Two-dimensional H⁻: a moment bootstrap for the energy, and which identities to add

Electrons 1 and 2 move in the xy plane around a fixed nucleus of charge 1. Their distances from it are a and b, and from each other u, and ∇ acts on the coordinates of both. E is the ground-state energy. In atomic units
  H = −∇²/2 + V, with V = −1/a − 1/b + 1/u.
A large variational calculation gives E ≈ −2.24027 (computed), and the continuum starts at −2. The task is to prove a lower bound without a basis set.

The configurations are |a − b| ≤ u ≤ a + b. The cosines of the triangle's angles at 1, 2 and the nucleus are c₁ = (a² + u² − b²)/(2au), c₂ = (b² + u² − a²)/(2bu) and c = (a² + b² − u²)/(2ab). The lowest state is unique and has no nodes, so it is a function of a, b and u that is symmetric in a and b. With Δ = ∇²,
  |∇a|² = 1, |∇b|² = 1, |∇u|² = 2, ∇a·∇b = 0, ∇a·∇u = c₁, ∇b·∇u = c₂, Δa = 1/a, Δb = 1/b, Δu = 2/u.

Let ψ be the lowest state, ⟨X⟩ the mean of X with weight |ψ|², and g = ∇ ln ψ. For any function f, ⟨f(H − E)⟩ = 0, which after integrating by parts reads
  ⟨f|g|²/2 + f(V − E) − Δf/4⟩ = 0.
For any vector field Y, integrating by parts gives
  ⟨Y·g + div Y/2⟩ = 0,
where div(h∇v) = ∇h·∇v + hΔv. Here Y and ∇f must stay bounded near the charges, have no jumps, and grow at most like a power, so that no boundary term is left. The bootstrap keeps a few of these identities, forgets that they come from a wave function, and allows any probability distribution of the configuration and of g that satisfies them. The bound is the lowest energy of any allowed distribution. An identity that this distribution already satisfies can't improve it alone. One that it violates may not either, if other distributions tie with it. To prove a bound, add the identities with multipliers, so that f and Y become sums, and κ multiplies the virial theorem, ⟨|g|²/2 − V′/2⟩ = 0, where V′ is the derivative of V with respect to a dilation, which multiplies each term by its degree in length. Completing the square in g gives
  ⟨f(V − E) − κV′/2 − Δf/4 + div Y/2 − |Y|²/(2(f + κ))⟩ ≤ 0, provided that f ≥ 0 and f + κ ≥ 0.
So if the function in these brackets is nowhere negative with E₀ in place of E, then (E − E₀)⟨f⟩ ≥ 0, and E ≥ E₀. “Proved” means that this was verified rigorously for all configurations by Bernstein subdivision. Proved bounds are rounded down, and the gaps and their percentages come from the bounds and E as printed. Limits are for ε → 0⁺, and a vanishing probability can still add to a mean that is large there. The distributions are rounded, so they meet even the kept identities only to within about 3% of their terms.

Each round scans a list of 25 simple identities for single additions, taking each f with its matching Y. It also looks for groups, by adding all the identities up to some degree and, if they gain, dropping the least useful in turn. It sets aside additions that gain too little, are numerically doubtful, or would bring more than 8 new identities or 20 in all. Of the rest it keeps the one with the largest estimate of ln(old gap/new gap)/(n + 1), even if another has a better bound. Here n is the number of identities added, and the gap is to the computed E. Any other additions shown are picked afterwards, and only if their bounds are worse and don't nearly tie. The tests on the distributions also come afterwards, and play no part in the choice.

Start with (1) and (2):
  (1) f = 1: ⟨|g|²⟩/2 − ⟨1/a⟩ − ⟨1/b⟩ + ⟨1/u⟩ − E = 0.
  (2) Y = ∇a + ∇b: ⟨∇a·g⟩ + ⟨∇b·g⟩ + ⟨1/a⟩/2 + ⟨1/b⟩/2 = 0.
With f = 1 and Y = 2∇a + 2∇b, E ≥ −4 is proved, which leaves a gap of 1.8 to the computed E.
The allowed distribution with the lowest energy is about this one (computed), which no wave function has:
  probability 1 at a = 1/ε + 1, b = 1, u = 1/ε (electron 1 far away, in line on the same side of the nucleus), with g = −2∇a − 2∇b
  probability 7ε at a = 1 + ε, b = ε, u = 1 (electron 2 at the nucleus, in line on the same side of the nucleus), with g = −2∇a − 2∇b

Round 1. Some of the candidate identities, tested on this distribution with E = −4:
  (3) The virial theorem, from ⟨[H, G]⟩ = 0 for the generator G of dilations: ⟨|g|²⟩/2 − ⟨1/a⟩/2 − ⟨1/b⟩/2 + ⟨1/u⟩/2 = 0.
    Here the left side is 4.00 + 0 − 4.00 + 0 ≈ 0.00.
  (4) f = u: ⟨u|g|²⟩/2 − ⟨1/u⟩/2 + 1 − ⟨u/a⟩ − ⟨u/b⟩ − E⟨u⟩ = 0.
    Here the left side tends to +∞.
  (5) Y = u∇a + u∇b: ⟨u∇a·g⟩ + ⟨u∇b·g⟩ + ⟨c₁ + c₂⟩/2 + ⟨u/a⟩/2 + ⟨u/b⟩/2 = 0.
    Here the left side tends to −∞.
  (6) f = a + b: ⟨(a + b)|g|²⟩/2 − ⟨1/a⟩/4 − ⟨1/b⟩/4 − 2 − ⟨a/b⟩ + ⟨a/u⟩ − ⟨b/a⟩ + ⟨b/u⟩ − E⟨a + b⟩ = 0.
    Here the left side tends to +∞.
  (7) Y = a∇b + b∇a: ⟨b∇a·g⟩ + ⟨a∇b·g⟩ + ⟨a/b⟩/2 + ⟨b/a⟩/2 = 0.
    Here the left side tends to −∞.
  (8) Y = ∇u: ⟨∇u·g⟩ + ⟨1/u⟩ = 0.
    Here the left side is 0 + 0 ≈ 0.00.
Adding identities to those kept so far would give (computed):
  (3): no gain (meaning under about 1% of what is left to gain)
  (4), (5), (6) and (7): E ≥ −2.65
  (8): no gain
Keep (4), (5), (6) and (7). Leaving one of them out would give, for example (computed):
  (4), (6) and (7) alone: E ≥ −2.89
With f = 1 + 0.62a + 0.62b + 0.83u and Y = (2.31 + 2b + u)∇a + (2.31 + 2a + u)∇b, E ≥ −2.66 is proved, which leaves a gap of 0.42.
The allowed distribution with the lowest energy is about this one (computed), which no wave function has:
  probability 0.69 at a = 1.1, b = 0.18, u = 0.92 (in line on the same side of the nucleus), with g = −1.4∇a − 2.12∇b
  probability 0.31 at a = 0.335, b = 0.335, u = 0.67 (in line on opposite sides of the nucleus), with g = −1.85∇a − 1.85∇b
  probability 0.8ε² at a = ε + ε², b = ε², u = ε (both at the nucleus, in line on the same side of the nucleus), with g = −2.31∇a − 2.31∇b
  probability 0.1ε² at a = 1/ε² + 1/ε, b = 1/ε², u = 1/ε (both far away, in line on the same side of the nucleus), with g = −1.61∇a − 1.61∇b

Round 2. Some of the candidate identities, tested on this distribution with E = −2.66:
  (9) Y = u∇u: ⟨u∇u·g⟩ + 2 = 0.
    Here the left side is −0.31 + 2.00 ≈ 1.69.
  (10) Y = a∇a + b∇b: ⟨a∇a·g⟩ + ⟨b∇b·g⟩ + 2 = 0.
    Here the left side is −1.42 − 0.62 + 2.00 ≈ −0.04.
  (3) as above.
    Here the left side is 3.29 − 0.78 − 2.78 + 0.61 ≈ 0.34.
  (11) Y = a∇u + b∇u: ⟨(a + b)∇u·g⟩ + ⟨c₁ + c₂⟩/2 + ⟨a/u⟩ + ⟨b/u⟩ = 0.
    Here the left side is −0.133 + 0.310 + 0.980 + 0.290 ≈ 1.447.
Adding identities to those kept so far would give (computed):
  (9) and (10): E ≥ −2.53
  (3): E ≥ −2.61
  (9): E ≥ −2.58
  (10): no gain
  (11): E ≥ −2.60
Keep (9) and (10). With f = 1 + 1.3u and Y = (2.06 − a + b + 1.6u)∇a + (2.06 + a − b + 1.6u)∇b + 0.21u∇u, E ≥ −2.54 is proved, which leaves a gap of 0.30.

Round 3. Some of the candidate identities:
  (12) f = au + bu: ⟨(au + bu)|g|²⟩/2 − ⟨c₁ + c₂⟩/2 − ⟨a/u⟩/2 − ⟨u/a⟩/4 − ⟨b/u⟩/2 − ⟨u/b⟩/4 + ⟨a⟩ − ⟨au/b⟩ − ⟨bu/a⟩ + ⟨b⟩ − 2⟨u⟩ − E⟨au + bu⟩ = 0.
  (13) Y = au∇b + bu∇a: ⟨bu∇a·g⟩ + ⟨au∇b·g⟩ + ⟨au/b⟩/2 + ⟨bu/a⟩/2 + ⟨ac₂⟩/2 + ⟨bc₁⟩/2 = 0.
  (14) Y = au∇a + bu∇b: ⟨au∇a·g⟩ + ⟨bu∇b·g⟩ + 2⟨u⟩ + ⟨ac₁⟩/2 + ⟨bc₂⟩/2 = 0.
  (15) f = u²: ⟨u²|g|²⟩/2 − 2 − ⟨u²/a⟩ − ⟨u²/b⟩ + ⟨u⟩ − E⟨u²⟩ = 0.
  (16) Y = u²∇a + u²∇b: ⟨u²∇a·g⟩ + ⟨u²∇b·g⟩ + ⟨u²/a⟩/2 + ⟨u²/b⟩/2 + ⟨u(c₁ + c₂)⟩ = 0.
  (17) f = a² + b²: ⟨(a² + b²)|g|²⟩/2 − 2 − ⟨a²/b⟩ + ⟨a²/u⟩ − ⟨a⟩ − ⟨b²/a⟩ + ⟨b²/u⟩ − ⟨b⟩ − E⟨a² + b²⟩ = 0.
  (18) Y = a²∇b + b²∇a: ⟨b²∇a·g⟩ + ⟨a²∇b·g⟩ + ⟨a²/b⟩/2 + ⟨b²/a⟩/2 = 0.
Adding identities to those kept so far would give (computed):
  (12), (13) and (14): E ≥ −2.511
  (11): no gain
  (8): E ≥ −2.524
  (3), (12), (14), (15), (16), (17) and (18): E ≥ −2.358
  (3): E ≥ −2.517
Keep (3), (12), (14), (15), (16), (17) and (18). Leaving one of them out would give, for example (computed):
  (3), (12), (14), (15), (16) and (17) alone: E ≥ −2.427
  (12), (14), (15), (16), (17) and (18) alone: E ≥ −2.430
With f = 1 + 0.9a + 0.9b + 5.85u + 2.61a² + 3au + 2.61b² + 3bu − 4.24u², Y = (6.45 + 1.5a + 6.3b + 8.7u + 6.4au + 8b² − 5.26u²)∇a + (6.45 + 6.3a + 1.5b + 8.7u + 8a² + 6.4bu − 5.26u²)∇b − 2.28u∇u and κ = 4, E ≥ −2.362 is proved, which leaves a gap of 0.12.
The allowed distribution with the lowest energy is about this one (computed), which no wave function has:
  probability 0.555 at a = 0.595, b = 0.595, u = 1.19 (in line on opposite sides of the nucleus), with g = −1.63∇a − 1.63∇b + 0.21∇u
  probability 0.4 at a = 1.24, b = 0.37, u = 0.87 (in line on the same side of the nucleus), with g = −1.32∇a − 1.94∇b + 0.12∇u
  probability 0.026 at a = 5.66, b = 0.23, u = 5.89 (in line on opposite sides of the nucleus), with g = −1.16∇a − 2.06∇b + 0.16∇u
  probability 0.019 at a = 0.2, b = 0.02, u = 0.18 (in line on the same side of the nucleus), with g = −1.34∇a − 1.5∇b + 0.065∇u
  probability 1.6ε at a = 0.9 + ε, b = ε, u = 0.9 (electron 2 at the nucleus, in line on the same side of the nucleus), with g = −1.36∇a − 1.82∇b + 0.17∇u
  probability 0.28ε at a = 0.1 + ε, b = 0.1, u = ε (electrons 1 and 2 together), with g = −1.4∇a − 1.4∇b
  probability 0.038ε² at a = 1.5/ε, b = 0.5/ε, u = 2/ε (both far away, in line on opposite sides of the nucleus), with g = −0.1∇a − 2.15∇b

Round 4. Some of the candidate identities, tested on this distribution with E = −2.362:
  (19) f = ab: ⟨ab|g|²⟩/2 − ⟨a/b⟩/4 − ⟨b/a⟩/4 − ⟨a⟩ + ⟨ab/u⟩ − ⟨b⟩ − E⟨ab⟩ = 0.
    Here the left side is 1.06 − 1.04 − 0.17 − 0.98 + 0.39 − 0.48 + 1.05 ≈ −0.17.
  (20) Y = ab∇a + ab∇b: ⟨ab∇a·g⟩ + ⟨ab∇b·g⟩ + ⟨a⟩ + ⟨b⟩ = 0.
    Here the left side is −0.536 − 0.783 + 0.977 + 0.485 ≈ 0.143.
  (21) Y = u²∇u: ⟨u²∇u·g⟩ + 3⟨u⟩ = 0.
    Here the left side is −4.93 + 3.50 ≈ −1.43.
  (22) Y = au∇u + bu∇u: ⟨(au + bu)∇u·g⟩ + 2⟨a⟩ + 2⟨b⟩ + ⟨u(c₁ + c₂)⟩/2 = 0.
    Here the left side is −4.71 + 1.95 + 0.97 + 0.81 ≈ −0.98.
  (23) Y = a²∇a + b²∇b: ⟨a²∇a·g⟩ + ⟨b²∇b·g⟩ + 3⟨a⟩/2 + 3⟨b⟩/2 = 0.
    Here the left side is −1.86 − 0.41 + 1.47 + 0.73 ≈ −0.07.
  (8) as above.
    Here the left side is −1.30 + 1.32 ≈ 0.02.
  (11) as above.
    Here the left side is −1.76 + 0.58 + 0.92 + 0.48 ≈ 0.22.
  (13) as above.
    Here the left side is −0.75 − 3.34 + 3.46 + 0.39 − 0.01 + 0.24 ≈ −0.01.
Adding identities to those kept so far would give (computed):
  (19) and (20): E ≥ −2.355
  (21), (22) and (23): E ≥ −2.330
  (8): no gain
  (11): E ≥ −2.351
  (13): E ≥ −2.357
Keep (21), (22) and (23). Leaving one of them out would give, for example (computed):
  (21) and (22) alone: E ≥ −2.341
With f = 1 + 4.27a + 4.27b + 11.8u + 2a² + 9.8au + 2b² + 9.8bu − 10.55u², Y = (14.14 + 2a + 16.9b + 20.2u − 10a² + 23.3au + 15b² − 12.5u²)∇a + (14.14 + 16.9a + 2b + 20.2u + 15a² − 10b² + 23.3bu − 12.5u²)∇b + (−5.2u + 1.4au + 1.4bu − 1.5u²)∇u and κ = 10, E ≥ −2.334 is proved, which leaves a gap of 0.094.
One more round was tried, but did not end in a better proved bound.

With 18 identities, the gap is 5.3% of the first one, and 39% of the binding energy.